Bound states of a waveguide link with two leads

· · · · · A · · ·
· · · · · B · · ↑
· C · · D E F G H
I J K L M N · · ·
· · · · O · · · ·
· · · P Q · · · ·
· · · ↓ · · · · ·

The lettered columns are 4, 5, 3, 3, 3, 5, 4, 4 and 5 wide, and the rows, from the top, 4, 3, 4, 3, 5 and 3 high. Each arrow continues its row or column to infinity. With hard walls, bound the eigenvalues λₙ of −∇² below the continuum.

Bounds are rounded outwards (lower ones down, upper ones up). Gaps and binding energies come from the printed numbers.

The leads are 3 and 5 wide, so the continuum's edge is π²/25 = 0.3947842. Hersch's method gives each shared border its own number p, and adds p∫ψ² over that border to the energy on one side and −p∫ψ² on the other, which changes nothing in total. Each piece then separates into intervals with these Robin coefficients at their ends (∞ at walls), and λ₁ is at least the lowest piece's level. The table gives each interval's two coefficients and its ground state, with rounded constants and coordinates measured within the piece, and adds up the exact levels, each rounded down.

piece | x ends: ground state | y ends: ground state | level ≥
A | (∞, ∞): sin(πx/5) | (−0.42, ∞): sinh(0.382(4−y)) | 0.394 − 0.147 = 0.247
B | (∞, ∞): sin(πx/5) | (−0.39, 0.42): sinh(0.387(3−y) + 1.6) | 0.394 − 0.150 = 0.244
C | (∞, ∞): sin(πx/5) | (−0.42, ∞): sinh(0.382(4−y)) | 0.394 − 0.147 = 0.247
D | (∞, −0.27): sin(0.247x) | (0.05, ∞): sin(0.422(4−y)) | 0.060 + 0.178 = 0.238
E | (0.27, 0.61): sin(0.344(5−x) + 0.51) | (0.21, 0.39): cos(0.347y − 0.54) | 0.118 + 0.120 = 0.238
F | (−0.61, 0.61): exp(−0.61x) | (∞, ∞): sin(πy/4) | −0.373 + 0.616 = 0.243
G | (−0.61, 0.29): cosh(0.613(4−x) + 0.51) | (∞, ∞): sin(πy/4) | −0.377 + 0.616 = 0.239
H | (−0.29, ∞): sinh(0.243(5−x)) | (∞, 0.39): sin(0.547y) | −0.060 + 0.299 = 0.239
I | (∞, −0.92): sinh(0.919x) | (∞, ∞): sin(πy/3) | −0.845 + 1.096 = 0.251
J | (0.92, −0.5): sinh(0.498x + 0.61) | (∞, 0.42): sin(0.703y) | −0.248 + 0.494 = 0.246
K | (0.5, −0.92): cosh(0.922x + 0.61) | (∞, ∞): sin(πy/3) | −0.851 + 1.096 = 0.245
L | (0.92, −0.92): exp(0.92x) | (∞, ∞): sin(πy/3) | −0.847 + 1.096 = 0.249
M | (0.92, −0.07): sin(0.338x + 0.35) | (0.92, −0.05): sin(0.354y + 0.37) | 0.114 + 0.125 = 0.239
N | (0.07, ∞): sin(0.353(5−x)) | (∞, −0.21): sin(0.339y) | 0.124 + 0.114 = 0.238
O | (∞, ∞): sin(πx/3) | (0.62, −0.92): cosh(0.920y + 0.82) | 1.096 − 0.847 = 0.249
P | (∞, −0.67): sinh(0.642x) | (0.93, ∞): sin(0.809(3−y)) | −0.413 + 0.653 = 0.240
Q | (0.67, ∞): sin(0.764(3−x)) | (∞, −0.62): sinh(0.584y) | 0.583 − 0.341 = 0.242

The lead at P, with p = −0.93, has π²/9 − 0.93² ≥ 0.231 and the lead at H, with p = −0.39, has π²/25 − 0.39² ≥ 0.242. So λ₁ ≥ 0.231.

Cutting off a lead 1.5 widths down with a Robin wall of coefficient κ leaves a tail that costs at least its threshold minus κ². So λₙ is at least the smaller of that and the cut region's n-th level, which finite elements bound by Lehmann–Goerisch. The same functions, with tails that decay at the rate κ, give upper bounds. Binding is the edge minus the upper bound.

n | widest lead's κ | lower | upper | binding/edge | gap/binding
1 | 0.3584 | 0.266228 | 0.266234 | 32.6% | 0.0047%

Neumann cuts at the arrows' tails (Robin ones in narrower leads) leave level 2 at or above 0.4179, so exactly one level lies below the edge. The maps give the trial probabilities in percent (uncertified).

n = 1, with under 1% in the leads:
 ·  ·  ·  ·  ·  1  ·  ·  ·
 ·  ·  ·  ·  ·  7  ·  ·  ·
 · <1  ·  · 10 57  2 <1 <1
<1 <1 <1 <1  7 16  ·  ·  ·
 ·  ·  ·  · <1  ·  ·  ·  ·
 ·  ·  · <1 <1  ·  ·  ·  ·